Moment hierarchy for the spin-1/2 Heisenberg model on a modulated diamond lattice, J = (1, 0.6, 0.5)

Spins 1/2 sit on an infinite diamond lattice with a periodic pattern of couplings. Its 3D cell has four sites (A1 to A4), and A2(0,1,0) is A2 shifted by (0,1,0) cells. Each cell's eight bonds form three symmetry classes:
class 1, J₁ = 1: A1–A4, A2–A3 (making dimers)
class 2, J₂ = 0.6: A1–A2, A1–A2(0,1,0), A3–A4(0,0,−1), A3–A4(0,−1,−1) (making chains)
class 3, J₃ = 0.5: A1–A4(1,0,0), A2–A3(1,0,0) (making dimers)
H = Σ J Sᵢ·Sⱼ counts each bond once, with ħ = 1. Bound the ground-state energy per site, e.

Bounds and proved ranges are rounded outwards (lower ends down, upper ends up), and a tiny safety margin can shift even round values. Gaps and percentages come from the printed numbers.

Let c₁, c₂, c₃ be the means of ⟨S·S⟩ over each class. Then e = 0.5 c₁ + 0.6 c₂ + 0.25 c₃. Squares give a first bound. Their four-spin terms cancel by S×S = iS, and an unbonded pair is given its extreme S·S.
Let S be A1's spin, and L₁ the spin of A4, L₂ the sum over A2, A2(0,1,0) and L₃ the spin of A4(1,0,0). For U = −1.97 S − 0.5 L₁ − 0.26 L₂ − 0.21 L₃ + iS×(L₁ + 0.52 L₂ + 0.42 L₃) and V = 0.99 + S·(L₁ + 0.52 L₂ + 0.42 L₃),
  0 ≤ U†·U + V² = 3.890775 + 5.89 S·L₁ + 3.562 S·L₂ + 2.961 S·L₃ + L₁² + 1.04 L₁·L₂ + 0.84 L₁·L₃ + 0.2704 L₂² + 0.4368 L₂·L₃ + 0.1764 L₃².
On average S·L₁ = c₁, S·L₂ = 2c₂, S·L₃ = c₃, L₁² = 0.75, L₁·L₂ ≤ 0.5, L₁·L₃ ≤ 0.25, L₂² ≤ 2, L₂·L₃ ≤ 0.5 and L₃² = 0.75, so 5.89 c₁ + 7.124 c₂ + 2.961 c₃ ≥ −6.262275.
Multiplying by 0.08422 gives e ≥ −0.52741 + R, with the remainder R = 0.00395 c₁ + 0.00002 c₂ + 0.00063 c₃ (rounded away from zero). Since c₁ ≥ −3/4, c₂ ≥ −3/4 and c₃ ≥ −3/4, R ≥ −0.00345. So e ≥ −0.5309.

Any state bounds e from above. These repeat a unit along the given cell vectors, perhaps with commuting or disjoint gates on top, so that interval arithmetic can evaluate them on the infinite lattice.
optimized unit | repeated by | e ≤
four unentangled spins | (1,0,0) (0,1,0) (0,0,1) | −0.3375 + 10⁻⁶
four spins with 8 commuting gates exp(−iθSᶻSᶻ), one a bond, in local axes | (1,0,0) (0,1,0) (0,0,1) | −0.4461
one 16-site cluster | (2,−1,0) (0,1,1) (0,1,−1) | −0.4341
one 16-site cluster joined by four 4-site gates | (2,0,0) (1,−1,1) (0,1,1) | −0.4525

The matrix ⟨P†Q⟩ over any list of operators is positive semidefinite in every state. A ground state averaged over symmetries keeps its energy, so entries can be equated under translations and 8 point operations, and many vanish or coincide by spin symmetries and time reversal. Optimizing over the remaining entries, or moments, is a semidefinite program, whose dual certificate is verified in interval arithmetic. The list is centred on A1, with 1 included, and reach is the sum of an operator's sites' distances from the centre, in bonds. For example, with A1, A4, A2 as sites 0 to 2, the matrix's real part, summed over components, includes
P \ Q | S₀ | S₁ | S₂ | iS₀×S₁ | iS₀×S₂
S₀ | 3/4 | c₁ | c₂ | −c₁ | −c₂
S₁ | c₁ | 3/4 | ⟨S₁·S₂⟩ | c₁ | 0
S₂ | c₂ | ⟨S₁·S₂⟩ | 3/4 | 0 | c₂
iS₀×S₁ | −c₁ | c₁ | 0 | 3/8 − (1/2)c₁ | (1/2)⟨S₁·S₂⟩
iS₀×S₂ | −c₂ | 0 | c₂ | (1/2)⟨S₁·S₂⟩ | 3/8 − (1/2)c₂

rung | operators added (how many) | moments | e ≥ | relative gap to −0.4525 | uncertified c₁, c₂, c₃ | seconds
1 | Sᵢ to reach 1 (5) | 7 | −1.0126 | 124% | −0.75, −0.75, −0.75 | <0.1
2 | Sᵢ to reach 3 (41) | 87 | −1.0126 | 124% | −0.75, −0.75, −0.75 | <0.1
3 | Sᵢ·Sⱼ on bonds to reach 3 (16) | 129 | −0.6763 | 49% | −0.52, −0.48, −0.52 | <0.1
4 | Sᵢ×Sⱼ on bonds to reach 5 (52) | 463 | −0.4895 | 8.2% | −0.48, −0.31, −0.27 | 0.2
5 | rank-2 SᵢSⱼ on bonds to reach 3 (16) | 463 | −0.4895 | 8.2% | −0.48, −0.31, −0.27 | 0.2
6 | products of spins two steps apart to reach 2 (54) | 1068 | −0.4811 | 6.3% | −0.48, −0.30, −0.26 | 0.8
7 | three-spin products to reach 3 (72) | 1396 | −0.4783 | 5.7% | −0.48, −0.29, −0.26 | 2
8 | Sᵢ to reach 5 (147); Sᵢ·Sⱼ on bonds to reach 5 (52); Sᵢ×Sⱼ on bonds to reach 7 (112); rank-2 SᵢSⱼ on bonds to reach 5 (52) | 4325 | −0.4740 | 4.8% | −0.48, −0.29, −0.25 | 37
Rank 2 is the symmetric traceless part of the tensor product, and pairs two steps apart get all three products. Three-spin products live on connected triples, as Sᵢ(Sⱼ·Sₖ) and Sᵢ·(Sⱼ×Sₖ). The levels of a two-arm star require c₁ + c₃ ≥ −1, but rungs 1, 2 and 3 have −1.50, −1.50 and −1.04. Rung 4 has −0.75.

Starting from rung 7's −0.4783, each group of operators is either dropped or extended by one shell, and the extensions' gains were used to choose rung 8:
operators | e ≥ if dropped | next reach (how many) | moments | e ≥ if extended
Sᵢ | −0.4861 | 4 (83) | 2064 | −0.4768
Sᵢ·Sⱼ on bonds | −0.4783 | 5 (52) | 1693 | −0.4782
Sᵢ×Sⱼ on bonds | −0.4876 | 7 (112) | 2456 | −0.4752
rank-2 SᵢSⱼ on bonds | −0.4783 | 5 (52) | 1693 | −0.4783
products of spins two steps apart | −0.4798 | not run | – | –
three-spin products | −0.4811 | 5 (120) | 2936 | −0.4768
Dropping Sᵢ×Sⱼ on bonds costs most, 0.0093 or 36% of that rung's gap. Of the extensions that were run, that of Sᵢ×Sⱼ on bonds gains most, 0.0031 or 12% of that rung's gap. Adding Sᵢ·Sⱼ on bonds gained 0.3363 at first, but none of that is lost by dropping them now.

Rung 8 raises the −0.5309 worked out above to −0.4740, with a separate certificate that isn't printed. So −0.4740 ≤ e ≤ −0.4525, which is 0.1150 to 0.1365 below the unentangled state's −0.3375. Quantum Monte Carlo on 1536 sites at temperature 1/40 gives an uncertified −0.4591 ± 0.0001, 69% of the way from the lower bound to the upper. Minimizing and maximizing a mean under rung 7 and e ≤ −0.4525 bounds it too.
symmetry-averaged mean | rung 8, uncertified | best trial state | proved range
c₁ | −0.479 | −0.469 | −0.646 to −0.299
c₂ | −0.286 | −0.271 | −0.394 to −0.144
c₃ | −0.253 | −0.221 | −0.431 to −0.059
S·S on A1–A3 (2 steps) | 0.182 | not run | 0.086 to 0.237
S·S on A1–A1(1,0,0) (2 steps) | 0.174 | not run | 0.005 to 0.241
S·S on A1–A2(1,0,0) (3 steps) | −0.161 | not run | −0.284 to 0.025
S·S on A1–A2(0,0,1) (3 steps) | −0.171 | not run | not run
S·S on A1–A1(0,0,1) (4 steps) | 0.156 | not run | not run

At other values of J₂, rung 7 and a state with commuting gates, its repeating unit and angles chosen afresh for each row, give these bounds, beside the rung's uncertified means:
J₂ | e ≥ | e ≤ | relative gap | c₁ | c₂ | c₃ | S·S on A1–A3
0 | −0.3893 | −0.3749 | 3.8% | −0.71 | 0.00 | −0.13 | 0.00
0.2 | −0.3970 | −0.3754 | 5.8% | −0.67 | −0.09 | −0.18 | 0.07
0.4 | −0.4276 | −0.3999 | 6.9% | −0.56 | −0.21 | −0.24 | 0.15
0.8 | −0.5415 | −0.5043 | 7.4% | −0.42 | −0.34 | −0.25 | 0.20
1 | −0.6124 | −0.5697 | 7.5% | −0.37 | −0.37 | −0.23 | 0.20
1.4 | −0.7683 | −0.7124 | 7.8% | −0.30 | −0.41 | −0.20 | 0.18